Temple's bound by hand for the lowest S level of (π⁻, μ⁻, ⁴He)

Particle 1 is a pion of mass 1.321, 2 is a muon of mass 1, and 3 is a ⁴He nucleus of mass 35.28, idealized as nonrelativistic point charges in continuous space. With ħ, e and the muon's mass set to 1,
H = p₁²/2.642 + p₂²/2 + p₃²/70.56 − 2/r₁ − 2/r₂ + 1/r₁₂,
where r₁ and r₂ are measured from particle 3 and p₃ = −p₁ − p₂.
The S sector has L = 0 and even parity. Its continuum starts at E∞ = −2.54664517…, the 1s energy of (π⁻, ⁴He), whose reduced mass is about 1.273. Enclose its lowest level E₁ with a single exponential, relative to the binding energy B = E∞ − E₁.

Bounds are rounded outwards (lower ones down, upper ones up). Gaps and the final percentages come from the printed numbers.

Removing the recoil. Particle 3's kinetic energy and a share of particle 1's attraction form a hydrogenic problem, so p₃²/70.56 − 0.0722/r₁ ≥ −35.28 × 0.0722²/2. That leaves an atom with a fixed centre:
H ≥ H′ = p₁²/2.642 + p₂²/2 − 1.9278/r₁ − 2/r₂ + 1/r₁₂ − 0.091954…

The next level. Removing the positive term 1/r₁₂ lowers the first levels to −4.54664… (1s1s), −3.04664… (1s2s) and −2.76886… (1s3s). On 1s1s and 1s2s, r₁₂ has the matrix D ≈ [0.9820, −0.2401; −0.2401, 3.069], and by Cauchy–Schwarz 1/r₁₂ is at least the operator that is D⁻¹ on them and 0 elsewhere (Bazley's projection). Adding D⁻¹ to their energies gives [−3.50845, 0.08122; 0.08122, −2.71445], with eigenvalues −3.5167 and −2.7062. 1s3s and the higher states stay put, so, rounding down, E₂ ≥ −2.769. With no level in between, (H − E₁)(H + 2.769) ≥ 0, which is Temple's E₁ ≥ ⟨H⟩ − σ²/(−2.769 − ⟨H⟩) for a state with ⟨H⟩ < −2.769 and variance σ².

An uncorrelated function. Take φ = exp(−2.5r₁ − 1.4r₂), with θᵢ the angle at particle i:
Hφ/φ ≈ −3.46199 − 0.03663/r₁ − 353/(630r₂) + 1/r₁₂ − (25/252) cos θ₃.
Here ⟨1/r₁⟩ = 2.5, ⟨1/r₂⟩ = 1.4, ⟨1/r₁₂⟩ = 65485/59319 and ⟨cos θ₃⟩ = 0, so ⟨H⟩ ≈ −3.46199 − 0.09158 − 0.78444 + 1.10395 = −3.23406, which rounds up to −3.234. Also ⟨1/r₁₂²⟩ ≈ 2.113, ⟨1/r₁²⟩ = 12.5, ⟨1/(r₁r₁₂)⟩ = 9275/3042, ⟨1/r₂²⟩ = 3.92, ⟨1/(r₂r₁₂)⟩ = 3136/1521, ⟨cos² θ₃⟩ = 1/3 and ⟨cos θ₃/r₁₂⟩ = 12250/59319. The covariances of 1/r₁, 1/r₂, 1/r₁₂ and cos θ₃ are
[6.25, 0, 0.289, 0; 0, 1.96, 0.516, 0; 0.289, 0.516, 0.894, 0.207; 0, 0, 0.207, 0.333].
Weighted by the coefficients in Hφ/φ, the diagonal gives 0.0084 + 0.6154 + 0.8940 + 0.0033 and the cross terms −0.6405, so σ² ≈ 0.881. Subtracting 0.881/0.465 gives −5.13 ≤ E₁ ≤ −3.234.

A correlated function. Take φ = exp(−2.5r₁ − 1.9r₂ + 0.35r₁₂):
Hφ/φ ≈ −4.4180 − 0.036633/r₁ − 0.046145/r₂ + 0.38505/r₁₂ + 0.66238 cos θ₁ + 0.665 cos θ₂ − 0.13464 cos θ₃.
Here ⟨1/r₁⟩ ≈ 2.2986, ⟨1/r₂⟩ ≈ 1.6350, ⟨1/r₁₂⟩ ≈ 1.0884, ⟨cos θ₁⟩ ≈ 0.57535, ⟨cos θ₂⟩ ≈ 0.75703 and ⟨cos θ₃⟩ ≈ −0.10598, so ⟨H⟩ ≈ −4.4180 − 0.0842 − 0.0754 + 0.4191 + 0.3811 + 0.5034 + 0.0143 = −3.2597, which rounds up to −3.259. The covariances of 1/r₁, 1/r₂, 1/r₁₂, cos θ₁, cos θ₂ and cos θ₃ are
[5.525, −0.07265, 0.3944, −0.3447, 0.2076, 0.06349; −0.07265, 2.848, 0.5189, 0.2076, −0.2489, 0.03485; 0.3944, 0.5189, 0.7945, −0.07801, −0.1026, 0.2076; −0.3447, 0.2076, −0.07801, 0.2160, −0.04106, −0.1814; 0.2076, −0.2489, −0.1026, −0.04106, 0.1258, −0.09957; 0.06349, 0.03485, 0.2076, −0.1814, −0.09957, 0.3210].
Weighted by the coefficients in Hφ/φ, the diagonal gives 0.0074 + 0.0061 + 0.1178 + 0.0948 + 0.0556 + 0.0058 and the cross terms −0.1194, so σ² ≈ 0.1681. Subtracting 0.1681/0.49 gives −3.603 ≤ E₁ ≤ −3.259.

For scale, a separate calculation with 126 Hylleraas terms gives −3.291700 ≤ E₁ ≤ −3.291670, whose upper end gives B ≈ 0.745. These are several choices of exp(−αr₁ − βr₂ + γr₁₂), some tuned on a coarse grid:
choice | α, β, γ | E₁ ≤ | σ² | E₁ ≥ | gap/B
hydrogenic | 2.5466…, 1.9448…, 0 | −3.118 | 1.275 | −6.78 | 4.9
tuned for ⟨H⟩ at γ = 0 | 2.3, 1.5, 0 | −3.241 | 0.961 | −5.28 | 2.7
tuned for Temple at γ = 0 | 2.5, 1.4, 0 | −3.234 | 0.881 | −5.13 | 2.5
tuned for ⟨H⟩ | 2.4, 1.7, 0.25 | −3.272 | 0.2723 | −3.814 | 0.73
tuned for Temple | 2.5, 1.9, 0.35 | −3.259 | 0.1681 | −3.603 | 0.46
exact cusps | 2.5466…, 1.9448…, 0.5691… | −3.220 | 0.384 | −4.072 | 1.1

One more term, ψ = (1 + t f) exp(−2.5r₁ − 1.9r₂ + 0.35r₁₂), with t chosen for the lower bound:
f | t | E₁ ≤ | σ² | E₁ ≥ | gap/B
r₁₂² | −0.035 | −3.251 | 0.146 | −3.554 | 0.41
r₁r₂ cos θ₃ | 0.15 | −3.272 | 0.0970 | −3.465 | 0.26
(r₁ − r₂)² | 0.031 | −3.265 | 0.1493 | −3.567 | 0.41
r₂² | 0.098 | −3.269 | 0.150 | −3.569 | 0.40
The table leaves out f = r₁₂, r₁r₂, r₁, r₂ and (r₁₂ − r₂), each of which removes under 3% of the lower bound's error. For f = r₁r₂ cos θ₃, in Lehmann's form, E₁ ≥ −2.769 + ‖(H + 2.769)ψ‖²/⟨ψ|H + 2.769|ψ⟩ ≈ −2.769 − (0.4089 − 0.8278t + 2.566t²)/(0.4908 + 0.1088t − 0.6626t²), which at t = 0.15 is at least −3.465.

Measured from −3.291670, that function's upper bound is 2.6% of B higher and its lower bound 23% lower, against 170% without repulsion. Bazley's small matrix itself gives E₁ ≥ −3.517, which is 30% lower.